Two electrons and a fixed charge of −0.5 in a trap: a lower bound from the local energy, built term by term

Electrons 1 and 2 move around a fixed centre of charge −0.5. Their distances from it are a and b, and from each other u, and ∇ acts on the coordinates of both. A harmonic trap of frequency 1 pulls both towards the centre. E is the ground-state energy. In atomic units
  H = −∇²/2 + V, with V = 1/(2a) + 1/(2b) + 1/u + a²/2 + b²/2.
A large variational calculation gives E ≈ 4.71915 (computed). The task is to prove a lower bound without a basis set.

The configurations are |a − b| ≤ u ≤ a + b. The cosines of the triangle's angles at 1, 2 and the centre are c₁ = (a² + u² − b²)/(2au), c₂ = (b² + u² − a²)/(2bu) and c = (a² + b² − u²)/(2ab). The lowest state is unique and has no nodes, so it is a function of a, b and u that is symmetric in a and b. With Δ = ∇²,
  |∇a|² = 1, |∇b|² = 1, |∇u|² = 2, ∇a·∇b = 0, ∇a·∇u = c₁, ∇b·∇u = c₂, Δa = 2/a, Δb = 2/b, Δu = 4/u.

The local energy of φ = exp(−S) is
  W = Hφ/φ = V + ΔS/2 − |∇S|²/2.
For any state ψ of this form, integration by parts gives ⟨ψ|H − W|ψ⟩ = ∫|∇ψ − ψ∇φ/φ|²/2 ≥ 0, so E ≥ inf W (Barta's inequality). Here S must be finite inside the region. It may have cusps, but no kink across a surface, which would add a delta function to W. W is concave in the coefficients of S, so optimizing them is a convex problem with one constraint for each configuration, and only a few constraints are active. Adding a multiple of f to S changes W at the rate Δf/2 − ∇S·∇f. It can raise the best bound by at most its coefficient times the sum of these rates, weighted by the active constraints' Lagrange multipliers. Limits are for ε → 0⁺. Where W diverges, the constraint is that its leading coefficient is not negative, and the rates are those of that coefficient. The rates use the printed coefficients. Multipliers and optimized values are only computed. The multipliers add up to 1, apart from those where W diverges, and negligible ones are left out. “Proved” means that W ≥ the bound, with its denominators cleared, was verified rigorously for all configurations by Bernstein subdivision. Proved bounds are rounded down, and the gaps and their percentages come from the bounds and E as printed.

Start with S = α(a + b) + βu + γ(a² + b²), for which
  W = (2α + 1)/(2a) + (2α + 1)/(2b) + (2β + 1)/u + 6γ − β² + a²/2 + b²/2 − (α + 2γa)²/2 − (α + 2γb)²/2 − βc₁(α + 2γa) − βc₂(α + 2γb).
With γ = 0.5, β = −0.2 and α = −0.2, E ≥ 4.531 is proved, which leaves a gap of 0.19 to the computed E.
At the optimum, the active constraints are:
  (1) a = 1.19, b = 1.19, u = 1.81 (99° apart as seen from the centre): multiplier 1
  (2) a = 2/ε, b = 1/ε, u = 1/ε (both far away, in line on the same side of the centre): ε²W → 5/2 − 10γ², multiplier 0.2
Constraint (1) lies on a = b, where
  W = −β²(4b² − u²)/(4b²) + (2α + 1)/b + (2β + 1)/u + 6γ + b² − (α + 0.5βu/b + 2γb)².

Each new term comes from a scan of simple ones, with constants sized from the variational wave function. Every candidate in turn is added, with all the coefficients roughly optimized, and one is picked by how much of the gap it closes, with a penalty for a long Δf. The other candidates shown are sampled afterwards, favouring those that gain, but leaving out any that beat it or nearly tie. Pairs of the candidates shown are tried too, though some may be skipped. A pair is kept only if it looks clearly better than those tried that include the term picked and have no tiny coefficient. The search also tries dropping a term that it added earlier, or changing any constant in it. These tries are reported only when they are adopted.

Round 1. About 110 candidates are tried for a term δf, including these:
  f = ln(0.5 + a) + ln(0.5 + b), Δf = 2/(a(0.5 + a)) − 1/(0.5 + a)² + 2/(b(0.5 + b)) − 1/(0.5 + b)².
  f = au/(3 + a + u)² + bu/(3 + b + u)².
  f = (b − u)³/(5 + a)² + (a − u)³/(5 + b)².
  f = ln(1 + a) + ln(1 + b), Δf = 2/(a(1 + a)) − 1/(1 + a)² + 2/(b(1 + b)) − 1/(1 + b)².
With all the coefficients optimized again:
  f | rates at (1), (2) | weighted sum | best δ | bound
  ln(0.5 + a) + ln(0.5 + b) | −0.35, 0 | −0.35 | −0.21 | 4.604
  au/(3 + a + u)² + bu/(3 + b + u)² | −0.032, 0 | −0.032 | −1.8 | 4.590
  (b − u)³/(5 + a)² + (a − u)³/(5 + b)² | −0.13, 0 | −0.13 | −0.10 | 4.546
  ln(1 + a) + ln(1 + b) | −0.21, 0 | −0.21 | −0.54 | 4.630
Keep ln(1 + a) + ln(1 + b), so that S = α(a + b) + βu + γ(a² + b²) + δ(ln(1 + a) + ln(1 + b)).
With δ = −0.54, γ = 0.495, β = −0.2 and α = 0.04, E ≥ 4.628 is proved, which leaves a gap of 0.091.
At the optimum, the active constraints are:
  (1) a = 0.94, b = 0.94, u = 1.88 (in line on opposite sides of the centre): multiplier 0.64
  (2) a = 1.97, b = 1.97, u = 1.8 (54° apart as seen from the centre): multiplier 0.36
  (3) a = 1 + ε, b = ε, u = 1 (electron 2 at the centre, in line on the same side of the centre): εW → α + δ + 1/2, multiplier 0.12
Constraint (1) lies on a = 0.5u, b = 0.5u, where
  W = (4α + 2β + 3)/u + 6γ + u²/4 + 4δ/(u(1 + 0.5u)) − δ/(1 + 0.5u)² − (α + β + γu + δ/(1 + 0.5u))².

Round 2. About 110 candidates are tried for a term ηf, including these:
  f = ln(2 + u), Δf = 4/(u(2 + u)) − 2/(2 + u)².
  f = (b − u)³/(0.5 + a)² + (a − u)³/(0.5 + b)².
  f = (b − u)/(0.5 + a) + (a − u)/(0.5 + b), Δf = 2/(b(0.5 + a)) − 4/(u(0.5 + a)) − 2(b − u)/(a(0.5 + a)²) + 2c₁/(0.5 + a)² + 2(b − u)/(0.5 + a)³ + 2/(a(0.5 + b)) − 4/(u(0.5 + b)) − 2(a − u)/(b(0.5 + b)²) + 2c₂/(0.5 + b)² + 2(a − u)/(0.5 + b)³.
  f = ln(20 + a² + u²) + ln(20 + b² + u²), Δf = 18/(20 + a² + u²) − 4a²/(20 + a² + u²)² − 8u²/(20 + a² + u²)² − 8auc₁/(20 + a² + u²)² + 18/(20 + b² + u²) − 4b²/(20 + b² + u²)² − 8u²/(20 + b² + u²)² − 8buc₂/(20 + b² + u²)².
  f = ln(0.5 + a²) + ln(0.5 + b²), Δf = 6/(0.5 + a²) − 4a²/(0.5 + a²)² + 6/(0.5 + b²) − 4b²/(0.5 + b²)².
With all the coefficients optimized again:
  f | rates at (1), (2), (3) | weighted sum | best η | bound
  ln(2 + u) | −0.046, −0.11, 0 | −0.069 | −0.98 | 4.693
  (b − u)³/(0.5 + a)² + (a − u)³/(0.5 + b)² | 1.6, 0.33, 1.3 | 1.3 | 0.0021 | 4.632
  (b − u)/(0.5 + a) + (a − u)/(0.5 + b) | 1.5, −0.63, 0.67 | 0.81 | 0.051 | 4.641
  ln(20 + a² + u²) + ln(20 + b² + u²) | 0.28, −0.24, 0 | 0.093 | 0.57 | 4.668
  ln(0.5 + a²) + ln(0.5 + b²) | 1.15, −2.53, 0 | −0.17 | −0.011 | 4.632
Keep ln(2 + u), so that S = α(a + b) + βu + γ(a² + b²) + δ(ln(1 + a) + ln(1 + b)) + η ln(2 + u).
With η = −1, δ = −0.53, γ = 0.493, β = 0.031 and α = 0.043, E ≥ 4.691 is proved, which leaves a gap of 0.028.
At the optimum, the active constraints are:
  (1) a = 0.685, b = 0.685, u = 1.37 (in line on opposite sides of the centre): multiplier 0.38
  (2) a = 1.6, b = 1.6, u = 3.2 (in line on opposite sides of the centre): multiplier 0.35
  (3) a = 1.8, b = 1.8, u = 1.33 (43° apart as seen from the centre): multiplier 0.27

Round 3. About 100 candidates are tried for a term ζf, including these:
  f = b²/(1 + a + u)² + a²/(1 + b + u)².
  f = au/(a + u) + bu/(b + u).
  f = ln(2 + (a − b)²), Δf = 4(a − b)/(a(2 + (a − b)²)) − 4(a − b)/(b(2 + (a − b)²)) + 4/(2 + (a − b)²) − 8(a − b)²/(2 + (a − b)²)².
  f = ab, Δf = 2a/b + 2b/a.
  f = (b − u)/(0.5 + a) + (a − u)/(0.5 + b).
  f = ab/(a + b + u), Δf = 2a/(b(a + b + u)) + 2b/(a(a + b + u)) − 2a(2 + c₂)/(a + b + u)² − 4ab/(u(a + b + u)²) − 2b(2 + c₁)/(a + b + u)² + 4ab(2 + c₁ + c₂)/(a + b + u)³.
  f = u²/(1 + a + b)², Δf = 12/(1 + a + b)² − 4u²/(a(1 + a + b)³) − 4u²/(b(1 + a + b)³) − 8u(c₁ + c₂)/(1 + a + b)³ + 12u²/(1 + a + b)⁴.
With all the coefficients optimized again:
  f | rates at (1), (2), (3) | weighted sum | best ζ | bound
  b²/(1 + a + u)² + a²/(1 + b + u)² | 0.41, 0.074, −0.095 | 0.16 | 0.038 | 4.6966
  au/(a + u) + bu/(b + u) | 1.22, −1.07, −0.219 | 0.030 | no gain (meaning under about 1% of what is left to gain)
  ln(2 + (a − b)²) | 1, 1, 1 | 1 | 0.0097 | 4.7000
  ab | 1.8, −2.0, −3.5 | −0.96 | no gain
  (b − u)/(0.5 + a) + (a − u)/(0.5 + b) | 2.1, 0.85, −1.2 | 0.77 | 0.013 | 4.7009
  ab/(a + b + u) | 0.24, −0.20, −0.62 | −0.15 | −0.13 | 4.7066
  u²/(1 + a + b)² | −0.28, −0.37, 0.25 | −0.17 | −0.019 | 4.6949
Keep ab/(a + b + u), so that S = α(a + b) + βu + γ(a² + b²) + δ(ln(1 + a) + ln(1 + b)) + η ln(2 + u) + ζab/(a + b + u).
With ζ = −0.13, η = −1.07, δ = −0.47, γ = 0.496, β = 0.0338 and α = 0.035, E ≥ 4.7065 is proved, which leaves a gap of 0.013.
At the optimum, the active constraints are:
  (1) a = 1.2, b = 1.2, u = 1.34 (68° apart as seen from the centre): multiplier 0.6
  (2) a = 1.765, b = 0.475, u = 2.24 (in line on opposite sides of the centre): multiplier 0.28
  (3) a = 2.3, b = 2.3, u = 4.6 (in line on opposite sides of the centre): multiplier 0.12

Round 4. About 90 candidates are tried for a term κf, including these:
  f = (a − b)²/(0.5 + u), Δf = 4(a − b)/(a(0.5 + u)) − 4(a − b)/(b(0.5 + u)) + 4/(0.5 + u) − 4(a − b)²/(u(0.5 + u)²) + 4(a − b)(c₂ − c₁)/(0.5 + u)² + 4(a − b)²/(0.5 + u)³.
  f = ln(2 + u²), Δf = 12/(2 + u²) − 8u²/(2 + u²)².
  f = (a − b)²/(3 + a + b), Δf = 4(a − b)/(a(3 + a + b)) − 4(a − b)/(b(3 + a + b)) + 4/(3 + a + b) − 2(a − b)²/(a(3 + a + b)²) − 2(a − b)²/(b(3 + a + b)²) + 4(a − b)²/(3 + a + b)³.
  f = ln(2 + a + b + u), Δf = 2/(a(2 + a + b + u)) + 2/(b(2 + a + b + u)) + 4/(u(2 + a + b + u)) − 2(2 + c₁ + c₂)/(2 + a + b + u)².
  f = ab/(a + b), Δf = 2(a⁴ + b⁴)/(ab(a + b)³).
  f = (b − u)²/(5 + a)² + (a − u)²/(5 + b)².
  f = u²/(a + b), Δf = 12/(a + b) − 2u²/(a(a + b)²) − 2u²/(b(a + b)²) − 4u(c₁ + c₂)/(a + b)² + 4u²/(a + b)³.
With all the coefficients optimized again:
  f | rates at (1), (2), (3) | weighted sum | best κ | bound
  (a − b)²/(0.5 + u) | 1.09, −1.84, 0.392 | 0.19 | 0.0084 | 4.7075
  ln(2 + u²) | 0.69, −0.40, −1.5 | 0.12 | 0.020 | 4.7087
  (a − b)²/(3 + a + b) | 0.370, −1.16, 0.263 | −0.071 | no gain
  ln(2 + a + b + u) | 0.070, 0.046, −0.64 | −0.022 | no gain
  ab/(a + b) | −0.207, 1.02, −0.906 | 0.053 | 0.076 | 4.7094
  (b − u)²/(5 + a)² + (a − u)²/(5 + b)² | 0.109, −0.152, −0.262 | −0.0086 | no gain
  u²/(a + b) | 1.62, −2.21, −4.06 | −0.13 | −0.0019 | 4.7068
Keep ab/(a + b), so that S = α(a + b) + βu + γ(a² + b²) + δ(ln(1 + a) + ln(1 + b)) + η ln(2 + u) + ζab/(a + b + u) + κab/(a + b).
With κ = 0.08, ζ = −0.32, η = −1.08, δ = −0.466, γ = 0.496, β = 0.0197 and α = 0.0532, E ≥ 4.7092 is proved, which leaves a gap of 0.010.
At the optimum, the active constraints are:
  (1) a = 1.16, b = 1.15, u = 1.49 (80° apart as seen from the centre): multiplier 0.5
  (2) a = 1.2, b = 1.12, u = 1.5 (80° apart as seen from the centre): multiplier 0.27
  (3) a = 2.7, b = 0.9, u = 3.6 (in line on opposite sides of the centre): multiplier 0.23
  (4) a = 1.15ε, b = 0.15ε, u = ε (both at the centre, in line on the same side of the centre): the coefficient of 1/ε in W, multiplier 0.025

Round 5. About 80 candidates are tried for a term νf, including these:
  f = ln(0.5 + (a − b)²), Δf = 4(a − b)/(a(0.5 + (a − b)²)) − 4(a − b)/(b(0.5 + (a − b)²)) + 4/(0.5 + (a − b)²) − 8(a − b)²/(0.5 + (a − b)²)².
  f = au/(1 + a + u) + bu/(1 + b + u).
  f = ln(5 + u²), Δf = 12/(5 + u²) − 8u²/(5 + u²)².
  f = b²/(a + u) + a²/(b + u), Δf = 6/(a + u) − 2b²/(a(a + u)²) − 4b²/(u(a + u)²) − 4bc₂/(a + u)² + 2b²(3 + 2c₁)/(a + u)³ + 6/(b + u) − 2a²/(b(b + u)²) − 4a²/(u(b + u)²) − 4ac₁/(b + u)² + 2a²(3 + 2c₂)/(b + u)³.
  f = ln(2 + (a − b)²).
  f = ln(0.5 + u), Δf = 4/(u(0.5 + u)) − 2/(0.5 + u)².
With all the coefficients optimized again:
  f | rates at (1), (2), (3), (4) | weighted sum | best ν | bound
  ln(0.5 + (a − b)²) | 4.0, 3.8, −3.0, 0 | 2.3 | 0.00053 | 4.7100
  au/(1 + a + u) + bu/(1 + b + u) | 0.13, 0.12, −0.94, 0 | −0.12 | −0.042 | 4.7110
  ln(5 + u²) | 0.38, 0.37, −0.99, 0 | 0.062 | 0.060 | 4.7120
  b²/(a + u) + a²/(b + u) | 0.83, 0.81, −1.1, −5.5 | 0.24 | 0.019 | 4.7138
  ln(2 + (a − b)²) | 1.0, 0.98, −1.9, 0 | 0.33 | 0.0050 | 4.7102
  ln(0.5 + u) | 0.077, 0.068, −0.63, 4 | 0.012 | no gain
Keep b²/(a + u) + a²/(b + u), so that S = α(a + b) + βu + γ(a² + b²) + δ(ln(1 + a) + ln(1 + b)) + η ln(2 + u) + ζab/(a + b + u) + κab/(a + b) + ν(b²/(a + u) + a²/(b + u)).
With ν = 0.019, κ = 0.08, ζ = −0.22, η = −1.07, δ = −0.46, γ = 0.4971, β = 0.027 and α = 0.017, E ≥ 4.7134 is proved, which leaves a gap of 0.0058.

So far, S = 0.017(a + b) + 0.027u + 0.4971(a² + b²) − 0.46(ln(1 + a) + ln(1 + b)) − 1.07 ln(2 + u) − 0.22ab/(a + b + u) + 0.08ab/(a + b) + 0.019(b²/(a + u) + a²/(b + u))
gives E ≥ 4.7134. The gap is 3.1% of the first one. Optimized, all the terms give 4.7138, and leaving out one that was added earlier would give:
  without ln(1 + a) + ln(1 + b): 4.672
  without ln(2 + u): 4.644
  without ab/(a + b + u): 4.7012
  without ab/(a + b): 4.7072

The search went further. Those steps are left out, as each gained little or was not proved, but they did lead to a better bound. The best one proved is E ≥ 4.7145, which leaves a gap of 0.0047, and comes from
  S = 0.027(a + b) + 0.0283u + 0.4962(a² + b²) − 0.48(ln(1 + a) + ln(1 + b)) − 1.08 ln(2 + u) − 0.23ab/(a + b + u) + 0.087ab/(a + b) + 0.0186(b²/(a + u) + a²/(b + u)) − 0.015/(1 + a + b).